Lower bounds from spin-reflection positivity for a 16-site piece of the square lattice in the attractive Hubbard model

The sites, with one orbital each, lie on a square grid:

 1   2
 3   4   5   6
 7   8       9  10
    11  12  13  14
            15  16

The 20 nearest-neighbour bonds are 1–2, 3–4–5–6, 7–8, 9–10, 11–12–13–14, 15–16, 1–3, 2–4, 3–7, 4–8, 6–9, 8–11, 9–13, 10–14, 13–15 and 14–16. The Hamiltonian is H = −t Σ hᵢⱼ + U Σ nᵢ↑nᵢ↓, where hᵢⱼ = Σσ (c†ᵢσ cⱼσ + h.c.) hops along a bond. Here t = 1 and U = −3, so energies are in units of t.

E(N) is the lowest energy of this finite lattice model with N electrons. We certify E(4) and its even neighbours.

Bounds are rounded outwards (lower ones down, upper ones up), unless marked ≈. Differences and percentages come from the printed numbers, and errors marked < are rounded up.

Every multiplet of 4 electrons has a state with two of each spin. Its amplitudes form a 120×120 matrix W, indexed by the up and down occupations a and b. H acts as L(W) = TW + WT + D∘W, where T is the one-body operator for two spinless fermions, ∘ multiplies entries and D(a, b) = −3a·b. So D is minus a Gram matrix.

Replacing a Hermitian W by |W| can't raise that term and changes no other, so some lowest state has W₀ ⪰ 0 (Lieb). If W ≻ 0 and L(W) ⪰ eW, then E(4) tr(W₀W) = tr(W₀L(W)) ≥ e tr(W₀W). This matrix form of Barta's bound needs only 120×120 factorizations for 14,400 amplitudes. The one-electron levels are ±2.676, ±2.534, ±1.566, ±1.414, ±0.915, ±0.903, ±0.558 and 0 (twice). W = 1 has L(W) = 2T − 6, so the lowest two give e ≈ 2×(−5.210) − 6 = −16.420. The best determinant found gives −11.57757 and a converged Lanczos vector −12.12975. Errors below are measured from the latter, as shares of the correlation energy between the two, 0.55218.

The matrix exp(−βT) is a number-projected BCS state, and multiplying its entries by exp(−gD), a Gutzwiller factor, keeps it positive. With tr W² = 1 and δ = 10⁻⁷ added to the diagonal, the largest e and the Rayleigh quotient bracket E(4) (a dash is below −100):

β | g = 0 | g = 0.05 | g = 0.1 | g = 0.2 | g = 0.3
0.3 | [−13.6, −9.9] | [−13.8, −9.6] | [−14.0, −9.2] | [−14.5, −8.6] | [−14.8, −8.0]
0.5 | [−20.9, −10.8] | [−12.96, −10.7] | [−13.2, −10.4] | [−13.7, −9.7] | [−14.1, −9.0]
0.7 | [−61, −11.22] | [−18.0, −11.23] | [−12.72, −11.1] | [−13.11, −10.5] | [−13.6, −9.8]
1.5 | [–, −11.52] | [−34, −11.74] | [−18.1, −11.87] | [−12.76, −11.82] | [−12.78, −11.33]
3 | [–, −11.46] | [−43, −11.70] | [−25, −11.88] | [−16.7, −11.99] | [−14.6, −11.69]
10 | [–, −11.43] | [−60, −11.66] | [−41, −11.84] | [−39, −11.97] | [−42, −11.70]

The best lower bound here, at β = 0.7 and g = 0.1, errs by 107%, and the best upper bound, at β = 3 and g = 0.2, by 25%. The latter state's own lower bound is worse than that of W = 1. Lanczos vectors grown from W = 1 needn't be positive, so δ is tuned for their lower bounds.

steps | least eigenvalue of W | δ | E(4) ≥ | error | E(4) ≤ | error
4 | −0.04 | 0.1 | −13.29 | 210% | −10.994 | 206%
8 | −0.01 | 0.1 | −13.37 | 225% | −12.071 | 11%
12 | −0.001 | 0.01 | −13.44 | 237% | −12.12879 | 0.17%
16 | −4×10⁻⁵ | 3×10⁻⁴ | −12.60 | 85% | −12.12970 | 0.0091%
24 | 8×10⁻⁶ | 10⁻⁵ | −12.152 | 4.0% | −12.12975 | <0.002%

After 60 Lanczos steps, W's eigenvalues begin 0.923, 0.167, 0.167, 0.150 and 0.149. With δ = 10⁻⁹ it proves −12.12976 ≤ E(4) ≤ −12.12975, in 0.04 s. Other sectors go the same way.

N | size of W | free electrons | E(N) ≥ | E(N) ≤ | E(N) − E(N − 2)
2 | 16 | −5.352 | −6.0829 | −6.0828 | –
4 | 120 | −10.420 | −12.1298 | −12.1297 | [−6.0470, −6.0468]
6 | 560 | −13.552 | −16.7684 | −16.7683 | [−4.6387, −4.6385]

So at N = 4 the next pair costs 1.4081 to 1.4085 more than the last, against 1.936 for free electrons.